When do the charges 1 and −1 bind the state (0,3,4)?

An electron in ℝ³ has H = −½Δ − 1/r_A + 1/r_B in atomic units, with A and B fixed R apart. In ξ = (r_A+r_B)/R and η = (r_B−r_A)/R, that state has axial angular momentum m = 4, no node in ξ and 3 nodes in η. We enclose the critical distance R* beyond which its energy E is negative.

Bounds are rounded outwards (lower ones down, upper ones up). Gaps and percentages come from the printed bounds, and the last table's shares are rounded down.

Far apart it is A's n = 8 parabolic state with n₁ = 0 and n₂ = 3, and E ≈ −1/128 + 1/R + 36/R², whose first two terms cancel at R = 128. By scaling, a level once bound stays so as R grows. At zero energy, 2r_Ar_B·H splits into X = −∂(ξ²−1)∂ + 16/(ξ²−1) and Y = −∂(1−η²)∂ + 16/(1−η²) − 2Rη. X is the hyperbolic plane's Laplacian, with the spectrum [¼, ∞). So there are infinitely many levels with 3 η nodes if Y's fourth eigenvalue β is under −¼, and none otherwise.
On series Σ (2l+1)uₗPₗ⁽⁴⁾(η) of associated Legendre functions, Y has the form Σ C(l+4,8)[(2l+1)(l²+l−2R)uₗ² + 2R(l+5)(uₗ−uₗ₊₁)²], C being a binomial. Dropping squares lowers every eigenvalue, setting coefficients to zero raises it, and the negative pivots of Gaussian elimination count a form's negative eigenvalues. Forms are shown rounded, but their pivots come from the exact ones.

Take R = 95, and drop the squares that reach l ≥ 15. Y + 0.25 leaves a tail ≥ 50.2 and this matrix:
l | diagonal | to l+1 | pivot
4 | 182.3 | −1710 | 182
5 | 2995 | −17100 | −13050
6 | 24716 | −94050 | 47124
7 | 139219 | −376200 | −48487
8 | 607984 | −1222650 | 3.53×10⁶
9 | 2.207×10⁶ | −3423420 | 1.78×10⁶
10 | 6.953×10⁶ | −8558550 | 379702
11 | 1.957×10⁷ | −19562400 | −1.73×10⁸
12 | 5.027×10⁷ | −41570100 | 5.25×10⁷
13 | 1.196×10⁸ | −83140200 | 8.67×10⁷
14 | 1.088×10⁸ | – | 2.91×10⁷
With 3 negative pivots, β ≥ −0.25, so R* ≥ 95.

Take R = 120, and zero the coefficients with l ≥ 15. Y + 0.25 leaves this matrix:
l | diagonal | to l+1 | pivot
4 | 182.3 | −2160 | 182
5 | 2995 | −21600 | −22605
6 | 24716 | −118800 | 45356
7 | 139219 | −475200 | −171954
8 | 607984 | −1544400 | 1.92×10⁶
9 | 2.207×10⁶ | −4324320 | 965393
10 | 6.953×10⁶ | −10810800 | −1.24×10⁷
11 | 1.957×10⁷ | −24710400 | 2.90×10⁷
12 | 5.027×10⁷ | −52509600 | 2.92×10⁷
13 | 1.196×10⁸ | −105019200 | 2.52×10⁷
14 | 2.668×10⁸ | – | −1.70×10⁸
With 4 negative pivots, β < −0.25, so R* < 120.

With R tuned, longer cuts close in on R*:
Legendre terms | R* ≥ | R* < | gap/R* | time
5 | 55.1 | none | – | 2 ms
8 | 78 | 237 | 142% | 5 ms
11 | 100 | 117 | 15% | 6 ms
14 | 111.98 | 112.22 | 0.21% | 8 ms
17 | 112.18494 | 112.18514 | 0.00018% | 9 ms
20 | 112.185104 | 112.185105 | 8.9×10⁻⁷% | 10 ms
The estimate 128 was 14% too large. Only the dipole moment matters, so for any pair ±q its critical value is between 285.1 and 285.2 debye, at 2.541746 debye to the atomic unit.

Past 112, separation at E < 0 encloses the energy:
R | E | share of −1/128, at least | large-R series
120 | [−3.76×10⁻⁵, −3.75×10⁻⁵] | 0.48% | 0.00302
150 | [−0.000808, −0.000807] | 10% | 0.000454
180 | [−0.00176, −0.00175] | 22% | −0.00115
220 | [−0.00280, −0.00279] | 35% | −0.00252
340 | [−0.00461, −0.00460] | 58% | −0.00456
560 | [−0.00592, −0.00591] | 75% | −0.00591